Free energy of the spin-½ XY antiferromagnet in a field on the star (3.12.12) lattice with two types of bond at T = 6

The infinite star (3.12.12) lattice has sites A to F in each cell (x,y). With a bare letter meaning cell 0, the bonds of type 1 are the translates of A–B, A–C, A–F(0,−1), B–C, B–E(−1,0) and C–D; those of type 2 are the translates of D–E, D–F and E–F. Each site has Pauli matrices X, Y, Z, and H is the sum of XᵢXⱼ + YᵢYⱼ over bonds of type 1, 2 XᵢXⱼ + 2 YᵢYⱼ over bonds of type 2 and −3 Zᵢ over sites. Bound f = −T ln tr e^(−H/T) per site.

Bounds are rounded outwards (lower ones down, upper ones up). Gaps and their scale Δ come from the printed numbers, and Δ is rounded up.

Cover the lattice with copies of a tile of N sites. The product of their Gibbs states gives Nf ≤ −T ln tr e^(−H_tile/T) + ⟨cut bonds⟩ (Gibbs–Bogoliubov). For a lower bound, put bonds related by H's symmetries in one class, and divide each coupling in the tile by the share of its class that the tiles keep. H is then the mean of that tiling's symmetric images, and as f is concave in H, Nf is at least the scaled tile's free energy.

The tile 1 = A, 2 = B, 3 = C, 4 = D, 5 = E, 6 = F has the trace e^(3) + e^(2.79) + e^(8/3) + e^(7/3) + e^(2.24) + … ≈ 174.93, and the cut bonds average zero, so f ≤ −5.1643. Scaling 3–4 by 3 makes the trace e^(3.31) + e^(3) + e^(2.75) + e^(8/3) + e^(2.59) + … ≈ 206.9, so f ≥ −5.3323.

These are the bounds from the tiles found to keep the most squared coupling, with times that leave out that search.
N | bonds kept | f ≥ | f ≤ | time
6 | 7 of 9 | −5.3323 | −5.1643 | 0.03 s
12 | 15 of 18 | −5.2704 | −5.1750 | 3 s

Now order the sites by y, then x, then letter. Give each a shield, a few earlier sites, and let h be its bonds to earlier sites plus its field. By strong subadditivity, f is at least the mean over sites of ⟨h⟩ − T[S(site and shield) − S(shield)]. Each term alone is at least −T ln λmax(R), where R is e^(−h/T) traced over the site.
A has the earlier neighbour F(0,−1), and R has eigenvalues 2.304, 2.3232. Its shield then grows by E(−1,0), F(1,−1), F(−1,0).
B has the earlier neighbours A, E(−1,0), and R has eigenvalues 2.255, 2.354, 2.392, 2.4911. Its shield then grows by F(1,−1), F(−1,0).
C has the earlier neighbours B, A, and R has eigenvalues 2.255, 2.354, 2.392, 2.4911. Its shield then grows by F(1,−1), F(−1,0).
D has the earlier neighbour C, and R has eigenvalues 2.304, 2.3232. Its shield then grows by F(1,−1), F(−1,0), F(2,−1).
E has the earlier neighbour D, and R has eigenvalues 2.457, 2.5342. Its shield then grows by F(1,−1), F(2,−1), F(−1,0).
F has the earlier neighbours E, D, and R has eigenvalues 2.255, 2.674, 2.833, 3.2512. Its shield then grows by F(−1,0), F(2,−1).
So −ln(2.3232 × 2.4911 × 2.4911 × 2.3232 × 2.5342 × 3.2512) gives f ≥ −5.63. The Markov entropy decomposition instead minimizes that mean over density matrices that agree wherever their images under H's symmetries overlap, with shields grown to k sites. Its gap to the best tiling's f ≤ −5.1750 is given relative to Δ = 1.06, the most that the best lower bound lets f lie below −T ln 2.
k | unknown averages | f ≥ | gap/Δ | time
1 | 18 | −5.2226 | 4.5% | 0.3 s
2 | 36 | −5.2111 | 3.4% | 0.3 s
3 | 178 | −5.2111 | 3.4% | 0.6 s
4 | 674 | −5.2107 | 3.4% | 2 s

These are some uncertified averages in the density matrices that attain those bounds, with a dash where none of them holds the sites.
average | k = 1 | k = 2 | k = 4
⟨XX⟩ on A, B | −0.123 | −0.110 | −0.110
⟨XX⟩ on A, F(0,−1) | −0.141 | −0.136 | −0.135
⟨XX⟩ on D, E | −0.181 | −0.181 | −0.181
⟨Z⟩ on A | 0.433 | 0.435 | 0.436
⟨Z⟩ on D | 0.396 | 0.397 | 0.397
⟨XX⟩ on A, E(−1,0) | 0.452 | 0.018 | 0.018
⟨XX⟩ on F(0,−1), E(−1,0) | – | −0.003 | −0.003
⟨XX⟩ on D, F(1,−1) | – | 0.002 | 0.001
⟨XX⟩ on C, F(1,−1) | – | −0.010 | −0.0001

For comparison, the high-temperature series −T ln 2 − (15/2)T⁻¹ + 3T⁻² + (159/4)T⁻³ is no bound. It is set beside the bounds on f here.
T | k = 3 ≥ | tiles ≤ | series
24 | −16.941 | −16.929 | −16.940
12 | −8.904 | −8.883 | −8.899
6 | −5.212 | −5.175 | −5.142
3 | −3.732 | −3.678 | −2.774
3/2 | −3.235 | −3.177 | 7.071